Quantum free energy of scalar vibrations on a three-dimensional net with coordination 3, 6 and 7 at T = 1/2

The infinite net has sites A, B and C in each cell (r₁,r₂,r₃). The bonds are A–A(0,1,0), A–B, A–B(0,1,−1), A–C, A–C(0,0,−1), B–B(0,1,0), B–B(0,0,1), B–C(−1,0,0) and their translates, where a bare letter means cell 0. Each site has one displacement u, with mass 1 and a pinning energy (1/2)u². Bonds have energy ½κ(u − u′)², with κ = 1 on every bond. With ħ and Boltzmann's constant 1, bound W, the excess of the quantum over the classical free energy per mode.

Bounds are rounded outwards (lower ones down, upper ones up), and the gaps between them come from the printed numbers.

W is the mean of g = T ln(sinh y/y), y = √x, over the eigenvalues x = ω² of D, the matrix of force constants. As a sum of T ln(1 + x/ν²) over Matsubara frequencies ν, g(x) has derivatives of alternating sign. The absolute entries of D map the site weights (4, 7, 2) to (54, 94, 23), at most 27/2 times as much, so x ≤ 27/2, and pinning gives x ≥ 1.

Summing the squares in a row of Dᵏ gives the diagonal of D²ᵏ.
At A, D²: 7² + 6×1² = 55; D⁴: 55² + 2×15² + 2×14² + 2×11² + 2×3² + 2×2² + 16×1² = 4151.
At B, D²: 8² + 7×1² = 71; D⁴: 71² + 4×16² + 2×15² + 12² + 4×3² + 4×2² + 16×1² = 6727.
At C, D²: 4² + 3×1² = 19; D⁴: 19² + 12² + 2×11² + 16×1² = 763; D⁶: 121² + 110² + 2×101² + 2×20² + 4×19² + 4×18² + 2×17² + 2×16² + 2×14² + 8×3² + 8×2² + 28×1² = 52297.

For k = 0, 1, …, the moments mₖ = ⟨xᵏ⟩ begin 1, 19/3, 145/3, 1249/3, 11641/3, 114689/3, 1178899/3, 12538531/3. The means of (27/2 − x)xᵏ begin 43/6, 223/6, 1417/6, 10441/6, 84929/6, 738805/6. Those of (x − 1)xᵏ begin 16/3, 42, 368, 3464, 103048/3, 1064210/3, and with both factors 30, 199, 1504, 37244/3.

A Gauss, Radau or Lobatto rule replaces the spectrum by a few weighted nodes with the same moments up to order K, fixing none, one or both ends of x's range as nodes. The others are the roots of a polynomial that is orthogonal under the weight which vanishes at those ends. The rule integrates a Hermite interpolant of g, whose remainder has one sign, so rules with a node at 1 give lower bounds and the others upper bounds.
K = 1: Lobatto gives (43/75) g(1) + (32/75) g(27/2) ≈ 0.046 + 0.358, so W ≥ 0.404.
   Gauss gives g(19/3), so W ≤ 0.448.
K = 2: Radau gives (37/165) g(1) + (128/165) g(63/8) ≈ 0.01810 + 0.41797, so W ≥ 0.4360.
   Radau gives 0.8620 g(223/43) + (296/2145) g(27/2) ≈ 0.3235 + 0.1159, so W ≤ 0.4394.
K = 3: Lobatto gives 0.1473 g(1) + 0.77555 g(199/30) + (596/7725) g(27/2) ≈ 0.01189 + 0.36083 + 0.06477, so W ≥ 0.43749.
   Gauss, from the roots of 37x² − 496x + 1353, gives 0.563880 g(3.81157) + 0.43612033 g(9.5938367) ≈ 0.160650 + 0.277295, so W ≤ 0.43795.
K = 4: Radau, from the roots of 149x² − 2264x + 7548, gives (137/1811) g(1) + 0.606098 g(4.93997) + 0.318253 g(10.2547) ≈ 0.006106 + 0.217884 + 0.213806, so W ≥ 0.437796.
   Radau, from the roots of 1867x² − 22162x + 53409, gives 0.456386 g(3.36233) + 0.5088136 g(8.508054) + 0.03480 g(27/2) ≈ 0.1159962 + 0.2926369 + 0.0292163, so W ≤ 0.437850.
K = 5: Lobatto, from the roots of 16557x² − 219432x + 625508, gives 0.04495 g(1) + 0.5078785 g(4.150221) + 0.422153525 g(9.10290445) + 0.02501872 g(27/2) ≈ 0.0036283 + 0.1562572 + 0.2569353 + 0.0210045, so W ≥ 0.437825.
   Gauss, from the roots of 3699x³ − 79727x² + 509324x − 912264, gives 0.363488 g(3.01508) + 0.481428 g(7.23885) + 0.155084 g(11.2997) ≈ 0.0835871 + 0.2414407 + 0.1128053, so W ≤ 0.437834.

Gaps are relative to the last row's midpoint, W ≈ 0.438.
K | W ≥ | W ≤ | gap/W
6 | 0.4378300 | 0.4378312 | 0.00027%
7 | 0.43783051 | 0.43783069 | 4.1×10⁻⁵%
These rules and 16 exact moments took 0.08 s. The Wigner–Kirkwood series begins 19/36 − 29/216 + 1249/17010 − 1663/32400 ≈ 0.4156. Over a range of T, K = 7 gives:
T | W ≥ | W ≤
2 | 0.129915 | 0.129916
1 | 0.249065 | 0.249066
1/2 | 0.437830 | 0.437831
1/4 | 0.660882 | 0.660898
1/8 | 0.855591 | 0.855677

Doubling the mass of every C changes the moments to 1, 17/3, 130/3, 1133/3, 7067/2, …, and K = 7 then gives 0.39194936 ≤ W′ ≤ 0.39194967. The reduced isotopic partition-function ratio r per C has ln r = 3(W − W′)/T, so 0.2752850 ≤ ln r ≤ 0.2752880, where Bigeleisen and Mayer's first-order formula gives 0.333.